A waveguide of width 4 with one bulge

x | 0 | 4 | 6 | 7 | 9 | 12 | 14 | 20
ceiling | 4 | 2 | 1 | −1 | −1 | −2 | 1 | 0
floor | 0 | −2 | −2 | −3 | −3 | −4 | −4 | −4

Two hard walls run straight between these heights, and level beyond them. Bound the eigenvalues λₙ of −∇² below the continuum.

Bounds are rounded outwards (lower ones down, upper ones up). Gaps and percentages come from the printed numbers.

The continuum's edge is π²/16 = 0.6168503. A cross-section of width w costs at least V = π²/w², so the lowest level of −f″ + Vf is a lower bound. Trial states f(x) times the local transverse ground state instead see W = V + (π²(a² + ab + b²)/3 + (a − b)²/4)/w², where a and b are the floor's and ceiling's slopes. So every level of −f″ + Wf is an upper bound (Born–Huang).

x | w | a, b | Ww²
0 to 4 | 4 | −1/2, −1/2 | 5π²/4 = 12.34
4 to 6 | 4 to 3 | 0, −1/2 | 13π²/12 + 1/16 = 10.75
6 to 7 | 3 to 2 | −1, −2 | 10π²/3 + 1/4 = 33.15
7 to 9 | 2 | 0, 0 | π² = 9.870
9 to 12 | 2 | −1/3, −1/3 | 10π²/9 = 10.97
12 to 14 | 2 to 5 | 0, 3/2 | 7π²/4 + 9/16 = 17.83
14 to 20 | 5 to 4 | 0, −1/6 | 109π²/108 + 1/144 = 9.968

At the energy edge − κ², the solution that decays on the left starts with f′/f = κ. By Sturm, a level lies lower exactly if f has a node or ends with f′/f < −κ. In unit steps, integrate with each step's least V at κ = 0.28, and with its largest W at κ = 0.071. The integration carries unrounded values.

to x | w there | least V | f′/f | largest W | f′/f
1 | 4 | 0.617 | 0.280 | 0.771 | 0.208
2 | 4 | 0.617 | 0.280 | 0.771 | 0.300
3 | 4 | 0.617 | 0.280 | 0.771 | 0.351
4 | 4 | 0.617 | 0.280 | 0.771 | 0.377
5 | 7/2 | 0.617 | 0.280 | 0.878 | 0.462
6 | 3 | 0.806 | 0.418 | 1.195 | 0.686
7 | 2 | 1.097 | 0.658 | 8.287 | 2.757
8 | 2 | 2.467 | 1.329 | 2.467 | 1.424
9 | 2 | 2.467 | 1.385 | 2.467 | 1.366
10 | 2 | 2.467 | 1.389 | 2.742 | 1.454
11 | 2 | 2.467 | 1.389 | 2.742 | 1.459
12 | 2 | 2.467 | 1.389 | 2.742 | 1.459
13 | 7/2 | 0.806 | 0.718 | 4.459 | 1.950
14 | 5 | 0.395 | 0.323 | 1.456 | 1.030
15 | 29/6 | 0.395 | 0.129 | 0.427 | 0.397
16 | 14/3 | 0.422 | 0.007 | 0.458 | 0.165
17 | 9/2 | 0.453 | −0.080 | 0.492 | 0.035
18 | 13/3 | 0.487 | −0.144 | 0.531 | −0.047
19 | 25/6 | 0.526 | −0.183 | 0.574 | −0.089
20 | 4 | 0.568 | −0.188 | 0.623 | −0.086

The first ends above −0.28 with no node, so no level is below 0.5384. The second ends below −0.071, so λ₁ ≤ 0.6119. These and finer steps give these levels, where with V only the first is a bound:

step | levels with V | with W
1 | 0.5437 | 0.61068
1/4 | 0.5635 | 0.5961
1/32 | 0.5697 | 0.5914

Cutting off a lead 1.5 widths down with a Robin wall of coefficient κ leaves a tail that costs at least its threshold minus κ². So λₙ is at least the smaller of that and the cut region's n-th level, which finite elements bound by Lehmann–Goerisch. The same functions, with tails that decay at the rate κ, give upper bounds. Binding is the edge minus the upper bound.

n | κ | lower | upper | binding/edge | gap/binding
1 | 0.1745 | 0.586362 | 0.586364 | 4.94% | 0.0066%

Neumann cuts at x = 0 and 20 leave level 2 at or above 0.7969, so exactly one level lies below the edge. Of the binding energy of λ₁, in steps of 1/32, V gives 155%, and W gives 83%.